# Second-order perturbation theory made rigorous with dressed annihilators: one C–C π bond and one C–C σ bond of the molecule C=C=C=C=O

The molecule C₄H₂O (SMILES C=C=C=C=O, with its heavy atoms numbered from the left). Bond lengths in Å: C1–C2 1.30; C2–C3 1.27. We keep 4 electrons in 4 localized RHF/6-31G orbitals, and freeze the other 30. Filled in the mean field: 1 = σ(C1–C2), 2 = π(C2–C3). Empty: 3 = π*(C2–C3), 4 = σ*(C1–C2).

H = Σ h_pq E_pq + ½ Σ (pq|rs) (E_pq E_rs − δ_qr E_ps), where E_pq = a†_p↑ a_q↑ + a†_p↓ a_q↓. It is defined by these rounded integrals, in units of 10 millihartree, with h_pq = h_qp and (pq|rs) = (qp|rs) = (rs|pq). Any others are zero.
h11 = −239, h22 = −155, h33 = −138, h44 = −96, h14 = 12, h23 = −19
(11|11) = 76, (11|22) = 33, (11|33) = 47, (11|44) = 70, (22|22) = 45, (22|33) = 44, (22|44) = 32, (33|33) = 52, (33|44) = 46, (44|44) = 70
(12|12) = 1, (13|13) = 4, (14|14) = 15, (23|23) = 12, (24|24) = 1, (34|34) = 3
(11|14) = −2, (11|23) = 12, (22|14) = −6, (22|23) = −4, (33|14) = −9, (33|23) = 4, (44|23) = 12
(12|13) = 2, (12|24) = −1, (12|34) = −2, (13|24) = −2, (13|34) = −3, (14|23) = −3, (24|34) = 2

Proved bounds are rounded outwards, and the gaps between them come from the printed numbers. Means, estimates and other approximate numbers below are rounded one at a time, so a list of them can miss its exact total in the last digit, and one that shows as zero may just be small.

The aim is to bound the lowest energy E of 4 electrons from below. The plan, which follows Hastings, is to square operators that annihilate the ground state to first order in the repulsion. Write E12 for E_pq with p = 1 and q = 2, n1 = E11, T12 = E12 + E21, a1 = a_1↑ and |A|² = A†A.

## Normal order about the mean field

The mean-field determinant Φ = |2200⟩ has the energy −537, which is worked out below. Let i and j run over its filled orbitals and a and b over its empty ones, and count holes and excited electrons by x1 = 2 − n1, x2 = 2 − n2, x3 = n3 and x4 = n4. Then
H = −537 + F + V + V† + W,
where V = ½ Σ (ia|jb) E_ai E_bj excites two electrons:
V = 2 E31² − 2 E31E42 + 7.5 E41² − 3 E41E32 + 6 E32² + 0.5 E42²
W is the rest of the repulsion, written with operators X_pq (p ≤ q) that give zero on Φ: the de-excitations E_ia, the T_ij and T_ab, and δn_p, which is n_p less its value in Φ. It is Σ (pq|rs) X_pq† X_rs, with a factor ½ on each term in which neither X is a de-excitation. That leaves a one-electron operator F. It is the Fock operator, measured from Φ,
98 x1 + 45 x2 + 28 x3 + 92 x4 − T14 − T23
less the self-repulsion that W gives to a single hole or excited electron, which is ½ Σ_k (ik|kj) or ½ Σ_c (ac|cb), summed over the orbitals on its own side:
F = 59.5 x1 + 22 x2 + 0.5 x3 + 55.5 x4 − T14 − T23

## A trial state

H is small enough to diagonalize numerically, so we use the ground state and its energy to choose a short trial state, allowing up to seven configurations and 26 determinants in all. For an upper bound, mix these configurations, where |2↑↓0⟩ means a†_1↑ a†_1↓ a†_2↑ a†_3↓ acting on the vacuum, and so on:
φ1 = |2200⟩
φ2 = |2020⟩
φ3 = |0202⟩
φ4 = |↑↓↑↓⟩ − |↑↓↓↑⟩ − |↓↑↑↓⟩ + |↓↑↓↑⟩
φ5 = |2↑↓0⟩ − |2↓↑0⟩
φ6 = |0220⟩
The determinant |2200⟩ has the energy −2·239 − 2·155 + 76 + 45 + 4·33 − 2·1 = −537. By the Slater–Condon rules, the lower triangle of ⟨φi|H + 537|φj⟩ is
φ1: 0
φ2: 12, 91
φ3: 15, 0, 276
φ4: 10, −2, −2, 676
φ5: −2, 14, 0, 12, 106
φ6: 4, 1, 3, −4, −4, 200
Take ψ = 200 φ1 − 27 φ2 − 11 φ3 − 3 φ4 + 7 φ5 − 4 φ6. Then ⟨ψ|H + 537|ψ⟩ = −111031 and ⟨ψ|ψ⟩ = 41000, so E ≤ −537 − 111031/41000 ≤ −539.70.

For comparison, second-order perturbation theory lowers the energy by Σ (ia|jb)(2 (ia|jb) − (ib|ja))/(ε_a + ε_b − ε_i − ε_j). With the diagonal of the Fock matrix as ε, and one term for each set of orbitals, that is 16/252 + 28/263 + 225/380 + 144/146 + 1/274 ≈ 1.75. It is an estimate, and not a bound in either direction.

## Dropping the rest of the repulsion

W gives zero on Φ, so dropping it costs nothing at first order. But it has to be nonnegative, and the factor ½, or the rounding of the integrals, can spoil that. Here |E24|² has the coefficient 1, T34² has 1.5 and each of their cross terms 2, whose square is more than the product. Add a little of some |X|², and pay for that out of F, using |E_ia|² ≤ x_i + x_a, δn_p² ≤ 2 x_p, and T_pq² ≤ 2 x_p + 2 x_q for two filled or two empty orbitals. Where W has some to spare, it can give to F instead, because an integer q has q² ≥ ±q. We tune these amounts numerically for the best bound, together with the weights of the squares in the next section.

Since the δn add up to zero, δn4 can be eliminated, and an exact Cholesky factorization of the coefficients then shows that
W + 2 δn2² + 3 δn4² + 0.7 T12² + 1.1|E13|² + 1.3|E24|² + 1.1 T34² − 0.8 δn3² ≥ 0.
The terms after W are at most 2.5 x1 + 6.7 x2 + 2.5 x3 + 9.5 x4, which comes out of F.

## Dressing the annihilators

To first order the ground state is (1 − ½ Σ t_iajb E_ai E_bj) Φ, for some amplitudes t. To that order it is annihilated by a_a + θ_a and by a_i† + θ_i, where
θ_a = Σ t_iajb a_i E_bj (summed over i, j, b) and θ_i = −Σ t_iajb a_a† E_bj (summed over a, j, b).
Square each of these with a weight w_p, and add its partner w_p |θ_p†|², and the same for spin down. The squares contain w_p x_p, which comes out of F. Their cross terms add up to exactly V + V† if
t_iajb = (ia|jb)/(w_i + w_a + w_j + w_b).
What remains is the anticommutator w_p (θ†θ + θθ†), in which the partner has cancelled the terms with six fermion operators. To bound it, expand θ = Σ c_m m, where each m is a different product of three operators that create holes or excited electrons. Each m†m + mm† is at most 1. If m and m′ have no factor in common, m† anticommutes with m′. If they share one or two factors, their cross terms are at most ½ |c c′| or |c c′| times the number of holes and excited electrons in the spin orbitals that they don't share.

The constants add up to the second-order formula with w_a in place of ε_a and −w_i in place of ε_i, so the weights should be as large as F allows. Its coefficients of x, after paying for W, are (57, 15.3, −2, 46). There are as many holes as excited electrons, so a chemical potential can move any amount from one side to the other. Only the sums w_i + w_a matter, and the tightest limit is about w2 + w3 ≤ 13.3. It can be worth exceeding a limit, but then the leftover one-electron operator goes negative, and that is paid for below. To avoid that, some must also be kept back for the cross terms, and a term b T_pq between two filled or two empty orbitals needs the amounts kept back from them to have a product of about b² or more. We alternate between tuning and adjusting what is kept back for the cross terms, and stop after three adjustments. Tuning the weights numerically, together with the changes to W, gives
w1 = 48, w2 = 5.4, w3 = 5.4, w4 = 41
The second-order formula then gives 16/106.8 + 28/99.8 + 225/178 + 144/21.6 + 1/92.8 ≈ 8.37.
With Σ for the sum over the two spins, and rounding up,
θ1 = −(4/106.8) a3†E31 + (2/99.8) a3†E42 − (15/178) a4†E41 + (3/99.8) a4†E32
48 Σ (θ1†θ1 + θ1θ1†) ≤ 0.96 + 0.18 x1 + 0.2 x2 + 0.38 x3 + 0.37 x4
θ2 = (3/99.8) a3†E41 − (12/21.6) a3†E32 + (2/99.8) a4†E31 − (1/92.8) a4†E42
5.4 Σ (θ2†θ2 + θ2θ2†) ≤ 3.35 + 0.1 x1 + 0.1 x2 + 0.13 x3 + 0.13 x4
θ3 = (4/106.8) a1E31 − (2/99.8) a1E42 − (3/99.8) a2E41 + (12/21.6) a2E32
5.4 Σ (θ3†θ3 + θ3θ3†) ≤ 3.37 + 0.22 x1 + 0.22 x2 + 0.1 x3 + 0.1 x4
θ4 = (15/178) a1E41 − (3/99.8) a1E32 − (2/99.8) a2E31 + (1/92.8) a2E42
41 Σ (θ4†θ4 + θ4θ4†) ≤ 0.71 + 0.19 x1 + 0.2 x2 + 0.14 x3 + 0.12 x4

Subtracting all this leaves the one-electron operator
8.31 x1 + 9.18 x2 − 8.15 x3 + 4.28 x4 − T14 − T23
It is zero in Φ. Filling the lowest eigenvectors of its matrix, with their eigenvalues bounded in exact arithmetic, shows that it is never below −1.38. Hence
E ≥ −537 − 0.96 − 3.35 − 3.37 − 0.71 − 1.38 = −546.77

The lower bound is at most 7.07 below the upper bound. Evaluating each nonnegative part in ψ shows where that slack lies.

| part | slack |
| --- | --- |
| the squares of the dressed operators | 4.06 |
| their partners | 0.13 |
| the bounds on the anticommutators | 0.11 |
| the dropped W, and the bounds on the terms added to it | 1.37 |
| the leftover one-electron operator | 1.39 |
| rounding of the total and of the rows above | 0.01 |

We also tried keeping part of |E23|² back from W and dressing it too, but tuning showed that little or nothing is worth keeping, so we stay with the simpler proof. For such a try we roughly estimate each de-excitation's gain, and take up to four, in the order of their orbitals, from those whose estimates are over 8% of the largest.

## Result

So −546.77 ≤ E ≤ −539.70 is proved for this Hamiltonian. The window is 7.07 wide (about 71 millihartree), against the 2.7 by which the upper bound lies below the mean-field determinant. Diagonalizing in floating point gives E ≈ −539.76, which isn't part of the proof.

# The same method for 6 electrons in 5 orbitals of borinic acid with its H3–B–O–H5 dihedral at 150°

Borinic acid (BH₃O, SMILES BO), turned about its B–O bond so that the dihedral H3–B–O–H5 is 150° (from 180°). Bond lengths in Å: B–O 1.33; B–H3 1.17. We keep 6 electrons in 5 localized RHF/def2-SVP orbitals, and freeze the other 10. Filled in the mean field: 1 = σ(B–O), 2 = σ(B–H3), 3 = p(O). Empty: 4 = σ*(B–O), 5 = σ*(B–H3).

H = Σ h_pq E_pq + ½ Σ (pq|rs) (E_pq E_rs − δ_qr E_ps), where E_pq = a†_p↑ a_q↑ + a†_p↓ a_q↓. It is defined by these rounded integrals, in units of 10 millihartree, with h_pq = h_qp and (pq|rs) = (qp|rs) = (rs|pq). Any others are zero.
h11 = −390, h22 = −244, h33 = −306, h44 = −222, h55 = −171, h12 = −8, h13 = −2, h14 = 33, h23 = −5, h24 = −12, h25 = −16, h35 = 5, h45 = −8
(11|11) = 89, (11|22) = 34, (11|33) = 67, (11|44) = 65, (11|55) = 38, (22|22) = 65, (22|33) = 28, (22|44) = 37, (22|55) = 59, (33|33) = 70, (33|44) = 51, (33|55) = 31, (44|44) = 55, (44|55) = 40, (55|55) = 58
(13|13) = 8, (14|14) = 14, (15|15) = 1, (24|24) = 2, (25|25) = 13, (34|34) = 3, (35|35) = 1, (45|45) = 3
(11|14) = −15, (11|15) = −1, (11|23) = 1, (11|24) = 4, (11|25) = 7, (11|35) = −2, (11|45) = 2, (22|12) = 1, (22|13) = 1, (22|14) = 4, (22|15) = 2, (22|23) = −1, (22|24) = −1, (22|25) = −5, (22|34) = 1, (22|35) = 1, (22|45) = 3, (33|14) = −14, (33|15) = −1, (33|23) = 1, (33|24) = 3, (33|25) = 4, (33|35) = −3, (33|45) = 1, (44|14) = −6, (44|15) = −1, (44|23) = 1, (44|24) = 2, (44|25) = 7, (44|35) = −1, (44|45) = 1, (55|13) = 1, (55|14) = 4, (55|15) = 1, (55|24) = −1, (55|25) = −4, (55|35) = 1, (55|45) = 2
(12|14) = 1, (12|15) = 1, (12|24) = 1, (12|25) = 1, (12|45) = 1, (13|34) = −2, (13|45) = 1, (14|15) = 1, (14|24) = −1, (14|25) = 1, (14|35) = 2, (14|45) = −1, (15|24) = 1, (15|45) = 1, (23|25) = 1, (24|25) = 1, (24|45) = 2, (25|45) = −1

The aim is to bound the lowest energy E of 6 electrons from below.

## Normal order about the mean field

The mean-field determinant Φ = |22200⟩ has the energy −1156, which is worked out below. Let i and j run over its filled orbitals and a and b over its empty ones, and count holes and excited electrons by x1 = 2 − n1, x2 = 2 − n2, x3 = 2 − n3, x4 = n4 and x5 = n5. Then
H = −1156 + F + V + V† + W,
where V = ½ Σ (ia|jb) E_ai E_bj excites two electrons:
V = 7 E41² + E41E51 − E41E42 + E41E52 + 2 E41E53 + 0.5 E51² + E51E42 + E42² + E42E52 + 6.5 E52² + 1.5 E43² + 0.5 E53²
W is the rest of the repulsion, written with operators X_pq (p ≤ q) that give zero on Φ: the de-excitations E_ia, the T_ij and T_ab, and δn_p, which is n_p less its value in Φ. That leaves a one-electron operator F. It is the Fock operator, measured from Φ,
107 x1 + 55 x2 + 54 x3 + 65 x4 + 70 x5 − 7 T12 − T14 − 3 T23 + 2 T34 − T35 + 2 T45
less the self-repulsion that W gives to a single hole or excited electron, which is ½ Σ_k (ik|kj) or ½ Σ_c (ac|cb), summed over the orbitals on its own side:
F = 58.5 x1 + 22.5 x2 + 15 x3 + 36 x4 + 39.5 x5 − 6.5 T12 − T14 − 3 T23 + 2 T34 − T35 + 0.5 T45

## A trial state

H is small enough to diagonalize numerically, so we use the ground state and its energy to choose a short trial state, allowing up to seven configurations and 26 determinants in all. For an upper bound, mix these configurations, where |22↑↓0⟩ means a†_1↑ a†_1↓ a†_2↑ a†_2↓ a†_3↑ a†_4↓ acting on the vacuum, and so on:
φ1 = |22200⟩
φ2 = |20202⟩
φ3 = |02220⟩
φ4 = |22↑↓0⟩ − |22↓↑0⟩
φ5 = |↑2↑↓↓⟩ − |↑2↓↓↑⟩ − |↓2↑↑↓⟩ + |↓2↓↑↑⟩
φ6 = |22020⟩
φ7 = |↑22↓0⟩ − |↓22↑0⟩
The determinant |22200⟩ has the energy −2·390 − 2·244 − 2·306 + 89 + 65 + 70 + 4·34 + 4·67 + 4·28 − 2·8 = −1156. By the Slater–Condon rules, the lower triangle of ⟨φi|H + 1156|φj⟩ is
φ1: 0
φ2: 13, 163
φ3: 14, 0, 256
φ4: 4, 0, 0, 148
φ5: −8, 0, −6, 4, 978
φ6: 3, 0, 8, 4, 2, 165
φ7: −2, 0, 16, 0, 0, 4, 270
Take ψ = 200 φ1 − 16 φ2 − 11 φ3 − 5 φ4 + 2 φ5 − 3 φ6 + 2 φ7. Then ⟨ψ|H + 1156|ψ⟩ = −81463 and ⟨ψ|ψ⟩ = 40460, so E ≤ −1156 − 81463/40460 ≤ −1158.01.

For comparison, second-order perturbation theory lowers the energy by Σ (ia|jb)(2 (ia|jb) − (ib|ja))/(ε_a + ε_b − ε_i − ε_j). With the diagonal of the Fock matrix as ε, and one term for each set of orbitals, that is 196/344 + 2/349 + 2/292 + 4/297 + 16/296 + 1/354 + 4/240 + 2/245 + 169/250 + 9/238 + 1/248 ≈ 1.40.

## Dropping the rest of the repulsion

W gives zero on Φ, so dropping it costs nothing at first order. But it has to be nonnegative, and the factor ½, or the rounding of the integrals, can spoil that. Here T12² has the coefficient 0, |E15|² has 1 and each of their cross terms 1, whose square is more than the product. Add a little of some |X|², and pay for that out of F, using |E_ia|² ≤ x_i + x_a, δn_p² ≤ 2 x_p, and T_pq² ≤ 2 x_p + 2 x_q for two filled or two empty orbitals. Where W has some to spare, it can give to F instead, because an integer q has q² ≥ ±q.

Since the δn add up to zero, δn5 can be eliminated, and an exact Cholesky factorization of the coefficients then shows that
W + 0.8 δn4² + 1.1 δn5² + 0.9 T12² + 5.2|E14|² + 1.5|E15|² + 0.3 T23² + 3.8|E24|² + 0.4|E25|² + 1.1|E35|² + 0.3 T45² − δn1² − 1.2 δn2² − 2 δn3² ≥ 0.
The terms after W are at most 7.5 x1 + 5.4 x2 − 0.3 x3 + 11.2 x4 + 5.8 x5, which comes out of F.

## Dressing the annihilators

The constants add up to the second-order formula with w_a in place of ε_a and −w_i in place of ε_i, so the weights should be as large as F allows. Its coefficients of x, after paying for W, are (51, 17.1, 15.3, 24.8, 33.7). Only the sums w_i + w_a matter, and the tightest limit is about w3 + w4 ≤ 40.1. It can be worth exceeding a limit, but then the leftover one-electron operator goes negative, and that is paid for below. Tuning the weights numerically, together with the changes to W, gives
w1 = 52, w2 = 27, w3 = 8.1, w4 = 8.1, w5 = 17
The second-order formula then gives 196/120.2 + 2/129.1 + 2/95.2 + 4/104.1 + 16/85.2 + 1/138 + 4/70.2 + 2/79.1 + 169/88 + 9/32.4 + 1/50.2 ≈ 4.20.
With Σ for the sum over the two spins, and rounding up,
θ1 = −(14/120.2) a4†E41 − (1/129.1) a4†E51 + (1/95.2) a4†E42 − (1/104.1) a4†E52 − (2/85.2) a4†E53 − (1/129.1) a5†E41 − (1/138) a5†E51 − (1/104.1) a5†E42
52 Σ (θ1†θ1 + θ1θ1†) ≤ 1.58 + 0.31 x1 + 0.18 x2 + 0.24 x3 + 0.42 x4 + 0.45 x5
θ2 = (1/95.2) a4†E41 − (1/104.1) a4†E51 − (2/70.2) a4†E42 − (1/79.1) a4†E52 − (1/104.1) a5†E41 − (1/79.1) a5†E42 − (13/88) a5†E52
27 Σ (θ2†θ2 + θ2θ2†) ≤ 1.26 + 0.07 x1 + 0.07 x2 + 0.3 x4 + 0.3 x5
θ3 = −(3/32.4) a4†E43 − (2/85.2) a5†E41 − (1/50.2) a5†E53
8.1 Σ (θ3†θ3 + θ3θ3†) ≤ 0.17 + 0.03 x1 + 0.03 x3 + 0.05 x4 + 0.04 x5
θ4 = (14/120.2) a1E41 + (1/129.1) a1E51 − (1/95.2) a1E42 + (1/104.1) a1E52 + (2/85.2) a1E53 − (1/95.2) a2E41 + (1/104.1) a2E51 + (2/70.2) a2E42 + (1/79.1) a2E52 + (3/32.4) a3E43
8.1 Σ (θ4†θ4 + θ4θ4†) ≤ 0.4 + 0.22 x1 + 0.11 x2 + 0.18 x3 + 0.07 x4 + 0.08 x5
θ5 = (1/129.1) a1E41 + (1/138) a1E51 + (1/104.1) a1E42 + (1/104.1) a2E41 + (1/79.1) a2E42 + (13/88) a2E52 + (2/85.2) a3E41 + (1/50.2) a3E53
17 Σ (θ5†θ5 + θ5θ5†) ≤ 0.81 + 0.09 x1 + 0.12 x2 + 0.08 x3 + 0.09 x4 + 0.07 x5

Subtracting all this leaves the one-electron operator
−1.72 x1 − 10.38 x2 + 6.67 x3 + 15.77 x4 + 15.76 x5 − 6.5 T12 − T14 − 3 T23 + 2 T34 − T35 + 0.5 T45
It is zero in Φ. Filling the lowest eigenvectors of its matrix, with their eigenvalues bounded in exact arithmetic, shows that it is never below −0.63. Hence
E ≥ −1156 − 1.58 − 1.26 − 0.17 − 0.4 − 0.81 − 0.63 = −1160.85

The lower bound is at most 2.84 below the upper bound.

| part | slack |
| --- | --- |
| the squares of the dressed operators | 1.34 |
| their partners | 0.02 |
| the bounds on the anticommutators | 0.06 |
| the dropped W, and the bounds on the terms added to it | 0.82 |
| the leftover one-electron operator | 0.61 |
| rounding of the total and of the rows above | −0.01 |

We also tried keeping parts of |E14|², |E25|² and |E34|² back from W and dressing them too, but tuning showed that little or nothing is worth keeping, so we stay with the simpler proof.

## Result

So −1160.85 ≤ E ≤ −1158.01 is proved for this Hamiltonian. The window is 2.84 wide (about 28 millihartree), against the 2.01 by which the upper bound lies below the mean-field determinant. Diagonalizing in floating point gives E ≈ −1158.14, which isn't part of the proof.

# The same method for 6 electrons in 5 orbitals of borinic acid with its H3–B–O–H5 dihedral at 90°

Borinic acid (BH₃O, SMILES BO), turned about its B–O bond so that the dihedral H3–B–O–H5 is 90° (from 180°). Bond lengths in Å: B–O 1.33; B–H3 1.17. We keep 6 electrons in 5 localized RHF/def2-SVP orbitals, and freeze the other 10. Filled in the mean field: 1 = σ(B–O), 2 = σ(B–H3), 3 = p(O). Empty: 4 = σ*(B–O), 5 = σ*(B–H3).

H = Σ h_pq E_pq + ½ Σ (pq|rs) (E_pq E_rs − δ_qr E_ps), where E_pq = a†_p↑ a_q↑ + a†_p↓ a_q↓. It is defined by these rounded integrals, in units of 10 millihartree, with h_pq = h_qp and (pq|rs) = (qp|rs) = (rs|pq). Any others are zero.
h11 = −390, h22 = −243, h33 = −310, h44 = −222, h55 = −170, h12 = −8, h13 = −5, h14 = 35, h23 = −9, h24 = −12, h25 = −16, h34 = −2, h35 = 11, h45 = −8
(11|11) = 89, (11|22) = 34, (11|33) = 68, (11|44) = 65, (11|55) = 38, (22|22) = 65, (22|33) = 27, (22|44) = 37, (22|55) = 58, (33|33) = 75, (33|44) = 52, (33|55) = 31, (44|44) = 55, (44|55) = 41, (55|55) = 58
(13|13) = 8, (14|14) = 14, (15|15) = 1, (24|24) = 2, (25|25) = 13, (34|34) = 2, (35|35) = 2, (45|45) = 3
(11|14) = −15, (11|15) = −1, (11|23) = 2, (11|24) = 4, (11|25) = 7, (11|35) = −4, (11|45) = 2, (22|12) = 1, (22|13) = 2, (22|14) = 4, (22|15) = 2, (22|23) = −1, (22|24) = −1, (22|25) = −5, (22|34) = 1, (22|35) = 3, (22|45) = 3, (33|14) = −16, (33|15) = −1, (33|23) = 1, (33|24) = 3, (33|25) = 4, (33|35) = −7, (33|45) = 1, (44|14) = −6, (44|15) = −1, (44|23) = 1, (44|24) = 2, (44|25) = 7, (44|35) = −2, (44|45) = 1, (55|13) = 1, (55|14) = 4, (55|15) = 1, (55|23) = −1, (55|24) = −1, (55|25) = −3, (55|34) = 1, (55|35) = 2, (55|45) = 2
(12|13) = 1, (12|14) = 1, (12|15) = 1, (12|24) = 1, (12|45) = 1, (13|24) = 1, (13|34) = −3, (13|45) = 2, (14|15) = 1, (14|24) = −1, (14|25) = 1, (14|35) = 4, (14|45) = −1, (15|24) = 1, (15|34) = 1, (15|45) = 1, (23|24) = 1, (23|25) = 1, (24|25) = 1, (24|45) = 2, (25|35) = −1, (25|45) = −1

The aim is to bound the lowest energy E of 6 electrons from below.

## Normal order about the mean field

The mean-field determinant Φ = |22200⟩ has the energy −1157, which is worked out below. Let i and j run over its filled orbitals and a and b over its empty ones, and count holes and excited electrons by x1 = 2 − n1, x2 = 2 − n2, x3 = 2 − n3, x4 = n4 and x5 = n5. Then
H = −1157 + F + V + V† + W,
where V = ½ Σ (ia|jb) E_ai E_bj excites two electrons:
V = 7 E41² + E41E51 − E41E42 + E41E52 + 4 E41E53 + 0.5 E51² + E51E42 + E51E43 + E42² + E42E52 + 6.5 E52² − E52E53 + E43² + E53²
W is the rest of the repulsion, written with operators X_pq (p ≤ q) that give zero on Φ: the de-excitations E_ia, the T_ij and T_ab, and δn_p, which is n_p less its value in Φ. That leaves a one-electron operator F. It is the Fock operator, measured from Φ,
105 x1 + 56 x2 + 53 x3 + 68 x4 + 68 x5 − 7 T12 − T13 − 2 T14 + T15 − 6 T23 − T34 + T35 + 2 T45
less the self-repulsion that W gives to a single hole or excited electron, which is ½ Σ_k (ik|kj) or ½ Σ_c (ac|cb), summed over the orbitals on its own side:
F = 56.5 x1 + 23.5 x2 + 11.5 x3 + 39 x4 + 37.5 x5 − 6.5 T12 − T13 − 2 T14 + T15 − 5.5 T23 − T34 + T35 + 0.5 T45

## A trial state

H is small enough to diagonalize numerically, so we use the ground state and its energy to choose a short trial state, allowing up to seven configurations and 26 determinants in all. For an upper bound, mix these configurations, where |↑22↓0⟩ means a†_1↑ a†_2↑ a†_2↓ a†_3↑ a†_3↓ a†_4↓ acting on the vacuum, and so on:
φ1 = |22200⟩
φ2 = |20202⟩
φ3 = |02220⟩
φ4 = |↑2↑↓↓⟩ − |↑2↓↓↑⟩ − |↓2↑↑↓⟩ + |↓2↓↑↑⟩
φ5 = |↑22↓0⟩ − |↓22↑0⟩
φ6 = |2↑↓02⟩ − |2↓↑02⟩
φ7 = |22↑↓0⟩ − |22↓↑0⟩
The determinant |22200⟩ has the energy −2·390 − 2·243 − 2·310 + 89 + 65 + 75 + 4·34 + 4·68 + 4·27 − 2·8 = −1157. By the Slater–Condon rules, the lower triangle of ⟨φi|H + 1157|φj⟩ is
φ1: 0
φ2: 13, 165
φ3: 14, 0, 258
φ4: −14, 0, −12, 980
φ5: −4, 0, 14, −12, 272
φ6: 2, −12, 0, 2, 0, 334
φ7: −2, 0, 0, 6, 2, 2, 146
Take ψ = 200 φ1 − 16 φ2 − 11 φ3 + 3 φ4 + 4 φ5 − 2 φ6 + 3 φ7. Then ⟨ψ|H + 1157|ψ⟩ = −84108 and ⟨ψ|ψ⟩ = 40471, so E ≤ −1157 − 84108/40471 ≤ −1159.07.

For comparison, second-order perturbation theory lowers the energy by Σ (ia|jb)(2 (ia|jb) − (ib|ja))/(ε_a + ε_b − ε_i − ε_j). With the diagonal of the Fock matrix as ε, and one term for each set of orbitals, that is 196/346 + 2/346 + 2/297 + 4/297 + 52/294 + 1/346 + 4/248 + 2/248 + 169/248 + 2/245 + 4/242 + 4/242 ≈ 1.52.

## Dropping the rest of the repulsion

W gives zero on Φ, so dropping it costs nothing at first order. But it has to be nonnegative, and the factor ½, or the rounding of the integrals, can spoil that. Here T12² has the coefficient 0, |E15|² has 1 and each of their cross terms 1, whose square is more than the product. Add a little of some |X|², and pay for that out of F, using |E_ia|² ≤ x_i + x_a, δn_p² ≤ 2 x_p, and T_pq² ≤ 2 x_p + 2 x_q for two filled or two empty orbitals. Where W has some to spare, it can give to F instead, because an integer q has q² ≥ ±q.

Since the δn add up to zero, δn5 can be eliminated, and an exact Cholesky factorization of the coefficients then shows that
W + 1.2 δn4² + 1.3 T12² + 7.5|E14|² + 2.4|E15|² + 0.5 T23² + 5.3|E24|² + 0.9|E25|² + 2.3|E34|² + 3.5|E35|² − 3.3 δn1² − 1.5 δn2² ≥ 0.
The terms after W are at most 9.2 x1 + 8.3 x2 + 6.8 x3 + 17.5 x4 + 6.8 x5, which comes out of F.

## Dressing the annihilators

The constants add up to the second-order formula with w_a in place of ε_a and −w_i in place of ε_i, so the weights should be as large as F allows. Its coefficients of x, after paying for W, are (47.3, 15.2, 4.7, 21.5, 30.7). Only the sums w_i + w_a matter, and the tightest limit is about w3 + w4 ≤ 26.2. It can be worth exceeding a limit, but then the leftover one-electron operator goes negative, and that is paid for below. Tuning the weights numerically, together with the changes to W, gives
w1 = 42, w2 = 19, w3 = 3.9, w4 = 3.9, w5 = 14
The second-order formula then gives 196/91.8 + 2/101.9 + 2/68.8 + 4/78.9 + 52/63.8 + 1/112 + 4/45.8 + 2/55.9 + 169/66 + 2/50.9 + 4/15.6 + 4/35.8 ≈ 6.15.
With Σ for the sum over the two spins, and rounding up,
θ1 = −(14/91.8) a4†E41 − (1/101.9) a4†E51 + (1/68.8) a4†E42 − (1/78.9) a4†E52 − (4/63.8) a4†E53 − (1/101.9) a5†E41 − (1/112) a5†E51 − (1/78.9) a5†E42 − (1/63.8) a5†E43
42 Σ (θ1†θ1 + θ1θ1†) ≤ 2.56 + 0.68 x1 + 0.31 x2 + 0.74 x3 + 0.89 x4 + 0.99 x5
θ2 = (1/68.8) a4†E41 − (1/78.9) a4†E51 − (2/45.8) a4†E42 − (1/55.9) a4†E52 − (1/78.9) a5†E41 − (1/55.9) a5†E42 − (13/66) a5†E52 + (1/50.9) a5†E53
19 Σ (θ2†θ2 + θ2θ2†) ≤ 1.61 + 0.09 x1 + 0.17 x2 + 0.09 x3 + 0.42 x4 + 0.42 x5
θ3 = −(1/63.8) a4†E51 − (2/15.6) a4†E43 − (4/63.8) a5†E41 + (1/50.9) a5†E52 − (2/35.8) a5†E53
3.9 Σ (θ3†θ3 + θ3θ3†) ≤ 0.21 + 0.07 x1 + 0.01 x2 + 0.05 x3 + 0.1 x4 + 0.09 x5
θ4 = (14/91.8) a1E41 + (1/101.9) a1E51 − (1/68.8) a1E42 + (1/78.9) a1E52 + (4/63.8) a1E53 − (1/68.8) a2E41 + (1/78.9) a2E51 + (2/45.8) a2E42 + (1/55.9) a2E52 + (1/63.8) a3E51 + (2/15.6) a3E43
3.9 Σ (θ4†θ4 + θ4θ4†) ≤ 0.39 + 0.24 x1 + 0.11 x2 + 0.22 x3 + 0.1 x4 + 0.12 x5
θ5 = (1/101.9) a1E41 + (1/112) a1E51 + (1/78.9) a1E42 + (1/63.8) a1E43 + (1/78.9) a2E41 + (1/55.9) a2E42 + (13/66) a2E52 − (1/50.9) a2E53 + (4/63.8) a3E41 − (1/50.9) a3E52 + (2/35.8) a3E53
14 Σ (θ5†θ5 + θ5θ5†) ≤ 1.4 + 0.26 x1 + 0.45 x2 + 0.45 x3 + 0.24 x4 + 0.17 x5

Subtracting all this leaves the one-electron operator
3.96 x1 − 4.85 x2 − 0.75 x3 + 15.85 x4 + 14.91 x5 − 6.5 T12 − T13 − 2 T14 + T15 − 5.5 T23 − T34 + T35 + 0.5 T45
It is zero in Φ. Filling the lowest eigenvectors of its matrix, with their eigenvalues bounded in exact arithmetic, shows that it is never below −1.16. Hence
E ≥ −1157 − 2.56 − 1.61 − 0.21 − 0.39 − 1.4 − 1.16 = −1164.33

The lower bound is at most 5.26 below the upper bound.

| part | slack |
| --- | --- |
| the squares of the dressed operators | 2.87 |
| their partners | 0.03 |
| the bounds on the anticommutators | 0.10 |
| the dropped W, and the bounds on the terms added to it | 1.01 |
| the leftover one-electron operator | 1.24 |
| rounding of the total and of the rows above | 0.01 |

We also tried keeping parts of |E14|² and |E25|² back from W and dressing them too, but tuning showed that little or nothing is worth keeping, so we stay with the simpler proof.

## Result

So −1164.33 ≤ E ≤ −1159.07 is proved for this Hamiltonian. The window is 5.26 wide (about 53 millihartree), against the 2.07 by which the upper bound lies below the mean-field determinant. Diagonalizing in floating point gives E ≈ −1159.25, which isn't part of the proof.